Density-matrix conditions for a C₁₂H₁₂ non-Kekulé diradical with one heptagon in the Hubbard model

The molecule is C₁₂H₁₂, with the SMILES [CH2]C(=C)C1=CC=C([CH2])C(=C)C=C1. Its 12 carbons, numbered in that order, have one π orbital each, and the 12 bonds are 1–2–3, 4–5–6–7–8, 9–10, 11–12, 2–4, 4–12, 7–9 and 9–11. The Hamiltonian is H = −t Σ hᵢⱼ + U Σ nᵢ↑nᵢ↓, where hᵢⱼ = Σσ (c†ᵢσ cⱼσ + h.c.) hops along a bond. Here t = 1 and U = 2, so energies are in units of t.

We bound E₀, the lowest energy of this finite lattice model with 12 π electrons and any spin, by minimizing ⟨H⟩ under conditions that every two-electron density matrix obeys. The dual solutions are verified in interval arithmetic.

Bounds are rounded outwards (lower ones down, upper ones up, after a tiny safety margin that can shift even round values). Gaps, gains and their percentages come from the printed numbers.

The Hückel levels are −2.262, −1.886, −1.356, −1.135, −0.477, 0 (twice), 0.738, 0.771, 1.385, 2.095 and 2.127, so 12 free electrons leave an open shell, with two in the two orbitals at 0. The best determinant found, with Sᶻ = 1, gives E₀ ≤ −8.808 and a Lanczos vector of spin 1 over 853,776 determinants gives E₀ ≤ −9.522, a correlation energy of 0.714.

Averaged over spin rotations and the four permutations of the atoms that preserve H, the one- and two-electron density matrices have 2085 distinct entries, which fix ⟨H⟩ and are tied by ⟨Σnᵢ⟩ = 12 and ⟨c†c(Σnᵢ − 12)⟩ = 0. Condition D asks for ⟨A†A⟩ ≥ 0 for every combination A of products cc, which gives blocks of 78 singlet and 66 triplet pairs. Alone, it lets all 66 electron pairs take the ground state of two electrons with the one-body terms divided by 11. That energy is at least −0.3879 for a singlet and −0.3771 for a triplet, so E₀ ≥ 66×(−0.3879) = −25.6014. This puts 9.74 electrons in one orbital.

Q does the same for c†c†, and G for c†c less a constant, with 144 charge and 144 spin operators. T1 and T2 ask for ⟨A†A + AA†⟩ ≥ 0 with A made of ccc or of c†cc, in which three-electron terms cancel. Here their terms lie on at most two atoms or on one of the 16 connected triples. Symmetry splits the blocks further.

conditions | largest block | seconds | E₀ ≥ | gap/correlation energy
DQ | 39 | 8.2 | −11.334 | 254%
DG | 66 | 20 | −9.833 | 44%
DQG | 66 | 22 | −9.777 | 36%
DQG + T1 | 75 | 27 | −9.718 | 27%
DQG + T2 terms within a bond | 66 | 23 | −9.777 | 36%
DQG + T2 terms on any two atoms | 184 | 31 | −9.712 | 27%
DQG + T1 + T2 | 232 | 48 | −9.656 | 19%

The optima found violate the missing conditions by these lowest eigenvalues, for A with a unit vector of coefficients over distinct products of spin orbitals.

optimum | Q (singlet, triplet) | G (charge, spin) | T1 (spin ½, 3/2) | T2 (spin ½, 3/2)
D | −4.8, −4.8 | −21, −49 | −3.5, −2.2 | −20, −18
DQ | imposed | −0.47, −0.39 | −0.078, −0.036 | −0.45, −0.37
DG | −0.060, −0.010 | imposed | −0.044, −0.016 | −0.066, −0.019
DQG | imposed | imposed | −0.0093, −0.014 | −0.015, −0.014
DQG + T1 | imposed | imposed | imposed | −0.010, −0.0085

A most violated T2 operator at the DQG optimum has 21.90%, 78.09% and 0.01% of its weight on one, two and three atoms. Of the 0.121 that T1 and T2 gain together, T1 alone brings 49% and T2 within bonds 0%. Taking one block out of DQG lowers its unrounded bound by 0.240 for G's spin block, 0.086 for G's charge block, 0.047 for Q's singlets, 0.046 for D's singlets, 0.002 for D's triplets and 0.002 for Q's triplets. Some of the uncertified optimal moments compare with the symmetry-averaged trial state's as follows.

moment | DQ | DQG | all five | trial state
⟨n₁⟩ | 0.998 | 0.999 | 1.000 | 0.999
⟨n₂⟩ | 1.000 | 1.000 | 1.001 | 1.000
⟨n₄⟩ | 0.992 | 0.990 | 0.993 | 0.992
⟨n₅⟩ | 0.994 | 0.993 | 0.993 | 0.994
⟨n₆⟩ | 0.990 | 0.988 | 0.990 | 0.989
⟨n₁↑n₁↓⟩ | 0.051 | 0.092 | 0.096 | 0.102
⟨n₂↑n₂↓⟩ | 0.091 | 0.174 | 0.183 | 0.187
⟨n₄↑n₄↓⟩ | 0.072 | 0.152 | 0.167 | 0.177
⟨n₅↑n₅↓⟩ | 0.084 | 0.154 | 0.163 | 0.171
⟨n₆↑n₆↓⟩ | 0.070 | 0.139 | 0.151 | 0.160
⟨h₁₂⟩ | 1.203 | 1.167 | 1.158 | 1.176
⟨h₂₄⟩ | 0.690 | 0.803 | 0.833 | 0.796
⟨h₄₅⟩ | 1.027 | 1.036 | 1.040 | 1.030
⟨h₅₆⟩ | 1.346 | 1.306 | 1.324 | 1.358
⟨h₆₇⟩ | 0.855 | 0.926 | 0.923 | 0.892
⟨S₁·S₂⟩ | −0.658 | −0.276 | −0.256 | −0.251
⟨S₂·S₄⟩ | −0.202 | −0.121 | −0.117 | −0.100
⟨S₄·S₅⟩ | −0.440 | −0.196 | −0.188 | −0.170
⟨S₅·S₆⟩ | −0.696 | −0.301 | −0.301 | −0.301
natural occupation 5 | 1.924 | 1.812 | 1.788 | 1.845
natural occupation 6 | 1.000 | 1.012 | 1.022 | 1.004
natural occupation 7 | 1.000 | 1.001 | 1.002 | 1.000
natural occupation 8 | 0.076 | 0.140 | 0.142 | 0.121

As U varies, the first three rungs give these lower bounds.

U | best determinant | trial spin | E₀ ≤ | DQ | DG | DQG | last gap/correlation energy
−4 | −29.134 | 0 | −30.582 | −264.001 | −31.260 | −31.138 | 38%
1 | −11.448 | 1 | −11.646 | −12.418 | −11.749 | −11.727 | 41%
2 | −8.808 | 1 | −9.522 | −11.334 | −9.833 | −9.777 | 36%
4 | −5.233 | 1 | −6.553 | −9.885 | −7.219 | −7.125 | 43%
8 | −2.718 | 1 | −3.757 | −8.132 | −4.553 | −4.476 | 69%
16 | −1.371 | 1 | −1.958 | −6.218 | −2.556 | −2.520 | 96%